Weighted clusters for the transverse-field Ising model on a six-coordinated tetragonal net, J = (1, 1, −0.8), h = 1.2

Spins 1/2 with Pauli matrices X, Y, Z sit on an infinite six-coordinated tetragonal net. Its 3D cell has eight sites (A1 to A8), and A5(0,0,2) is A5 shifted by (0,0,2) cells. Each cell's 24 bonds form three symmetry classes:
class 1, J₁ = 1: A1–A5(0,0,2), A1–A8, A2–A3, A2–A7, A3–A6, A4–A5, A4–A8, A6–A7(0,0,−2) (making chains)
class 2, J₂ = 1: A1–A4, A1–A4(0,0,2), A2–A6, A2–A6(0,0,2), A3–A7, A3–A7(0,0,−2), A5–A8, A5–A8(0,0,−2) (making chains)
class 3, J₃ = −0.8: A1–A2, A1–A2(0,0,1), A3–A5(−1,0,0), A3–A5(−1,0,1), A4–A6(1,−1,0), A4–A6(1,−1,1), A7–A8(0,1,0), A7–A8(0,1,1) (making chains)
H = Σ J ZᵢZⱼ − h Σ Xᵢ counts each bond once, with h = 1.2. Bound the ground-state energy per site, e.

Bounds are rounded outwards (lower ones down, upper ones up). Gaps and percentages come from the printed numbers.

Let z₁, z₂, z₃ be the means of ⟨ZZ⟩ over each class and x that of ⟨X⟩ over the sites. Then e = z₁ + z₂ − 0.8 z₃ − 1.2 x. A site's X term anticommutes with its half of its bonds, of norm 2.8. Their squares add, so e ≥ −√(1.2² + 2.8²) ≥ −3.0464.

Any state bounds e from above. These repeat a unit along the given cell vectors, perhaps with commuting or disjoint gates on top, so that interval arithmetic can evaluate them on the infinite lattice.
optimized unit | repeated by | e ≤
eight unentangled spins | (1,0,0) (0,1,0) (0,0,1) | −2 + 10⁻⁶
eight spins with 24 commuting gates exp(−iθSᶻSᶻ), one a bond, in local axes | (1,0,0) (0,1,0) (0,0,1) | −2.0028
two 12-site clusters | (1,0,1) (0,1,1) (0,0,3) | −2.0018
two 12-site clusters joined by five 4-site and two 2-site gates | (1,0,0) (0,1,1) (0,0,3) | −2.0024

For Anderson's cluster bound, spread one cell's total couplings, 8 for z₁, 8 for z₂, −6.4 for z₃ and −9.6 for x, over the matching terms in a cluster, to make an operator W. Averaged over its symmetry copies, ⟨W⟩ = 8e in the ground state, so e ≥ λ/8 for its lowest eigenvalue λ. The weights can be tuned, and other terms added with weights that cancel over equivalent places, since neither changes that average. These are five of 38 clusters tried with tuned weights, each the best trade-off of bound and simplicity in its size range, except II, picked as a weaker contrast:
I, A1 with its six neighbours: A1, A8, A5(0,0,2), A4, A4(0,0,2), A2, A2(0,0,1)
II, a hexagon with two of its 22 neighbours: A1, A2, A1(0,0,−1), A4(0,0,1), A6(1,−1,1), A4, A8, A5(0,0,1)
III, A1 with its six neighbours and two further sites: A1, A8, A5(0,0,2), A4, A4(0,0,2), A2, A2(0,0,1), A1(0,0,2), A1(0,0,−2)
IV, a triangle with eight of its ten neighbours: A1, A4, A8, A5, A5(0,0,2), A1(0,0,−2), A4(0,0,2), A2, A6(1,−1,1), A2(0,0,1), A6(1,−1,0)
V, a class-2 bond with its nine neighbours and two further sites: A1, A4, A8, A5, A5(0,0,2), A1(0,0,−2), A4(0,0,2), A2, A6(1,−1,1), A2(0,0,1), A6(1,−1,0), A1(0,0,1), A4(0,0,−1)

The table has certified lower bounds on e, with the number of free weights in brackets. The gap is from a row's best bound to the best trial state's energy, relative to that energy's magnitude, 2.0028.
cluster | sites | bonds by class | equal weights | tuned weights | added pair terms | added three-site terms | gap | seconds
I | 7 | 4+3+2 | −2.1589 | −2.0318 (5) | −2.0306 (9) | −2.0173 (23) | 0.72% | 0.4
II | 8 | 4+2+4 | −2.2326 | −2.0441 (2) | −2.0425 (5) | −2.0291 (12) | 1.3% | 0.5
III | 9 | 4+5+2 | −2.2044 | −2.0250 (7) | −2.0149 (19) | −2.0071 (70) | 0.21% | 5
IV | 11 | 6+5+4 | −2.1200 | −2.0162 (10) | −2.0132 (38) | not run | 0.52% | 5
V | 13 | 6+5+6 | −2.1125 | −2.0154 (12) | −2.0098 (54) | not run | 0.35% | 49
On III, tuned weights close 89% of the gap from −2.2044, added pair terms 5.0% and added three-site terms 3.9%. The 7 sites of I beat the 8 of II by 0.0118.

Number the sites of IV from 1 to 11. Each row's terms share its weight evenly.
for | terms | equal weight | mean in a ground state of that W | tuned weight
z₁ | 1–3, 2–3 | 8/3 | −0.031 | 4.1
z₁ | 1–5, 2–4 | 8/3 | −0.029 | 2
z₁ | 4–6, 5–7 | 8/3 | −0.257 | 1.9
z₂ | 1–2 | 1.6 | −0.910 | 3.7
z₂ | 1–7, 2–6 | 3.2 | −0.643 | 4.2
z₂ | 3–4, 3–5 | 3.2 | −0.769 | 0.1
z₃ | 1–8, 2–9 | −3.2 | 0.846 | −3.2
z₃ | 1–10, 2–11 | −3.2 | 0.846 | −3.2
x | 1, 2 | −96/55 | 0.216 | −6.3
x | 3 | −48/55 | 0.471 | 0
x | 4, 5 | −96/55 | 0.588 | 0
x | 6, 7 | −96/55 | 0.641 | −1.1
x | 8, 9 | −96/55 | 0.514 | −1.1
x | 10, 11 | −96/55 | 0.514 | −1.1
Equal weights let x be 0.216 on site 1 but 0.641 on the equivalent site 6. Tuning gives these two terms the weights −3.2 and −0.55, and both means become 0.379 in a mixture of the tuned W's lowest states. With these rounded weights, interval Cholesky factorization proves W ≥ −16.1351, so e ≥ −2.0169. The table's −2.0162 comes from a separate certificate, with the weights tuned to seven decimals.

The best lower bound is the table's entry for III with added three-site terms, whose certificate isn't printed. So −2.0071 ≤ e ≤ −2.0028, which is 0.0028 to 0.0071 below the unentangled state's −2.
uncertified mean | optimum of cluster III | best trial state | difference × coefficient in e
z₁ | −0.0074 | −0.0021 | 0.0053
z₂ | −0.8686 | −0.8833 | −0.0147
z₃ | 0.8695 | 0.8826 | −0.0105
x | 0.3629 | 0.3428 | 0.0241
The last column adds up to 0.0042, which differs from cluster III's gap of 0.0043 owing to rounding.

Retuning cluster IV, without added terms, at other values of h gives these bounds, beside its uncertified means:
h | e ≥ | z₁ | z₂ | z₃ | x
0.45 | −1.8293 | −0.002 | −0.98 | 0.98 | 0.13
0.7 | −1.8714 | −0.01 | −0.95 | 0.96 | 0.21
0.95 | −1.9332 | −0.01 | −0.91 | 0.92 | 0.29
1.45 | −2.1242 | −0.06 | −0.74 | 0.77 | 0.49
1.7 | −2.2613 | −0.11 | −0.60 | 0.65 | 0.61
2.2 | −2.6103 | −0.16 | −0.39 | 0.47 | 0.77
Used as a trial state at another h, the original ground state has energy e + (−x)(h − 1.2), which can't be below that row's bound. Since e ≤ −2.0028, h = 1.45 gives x ≤ (−2.1242 + 2.0028)/(−0.25) ≤ 0.486 and h = 0.95 gives x ≥ (−1.9332 + 2.0028)/0.25 ≥ 0.278.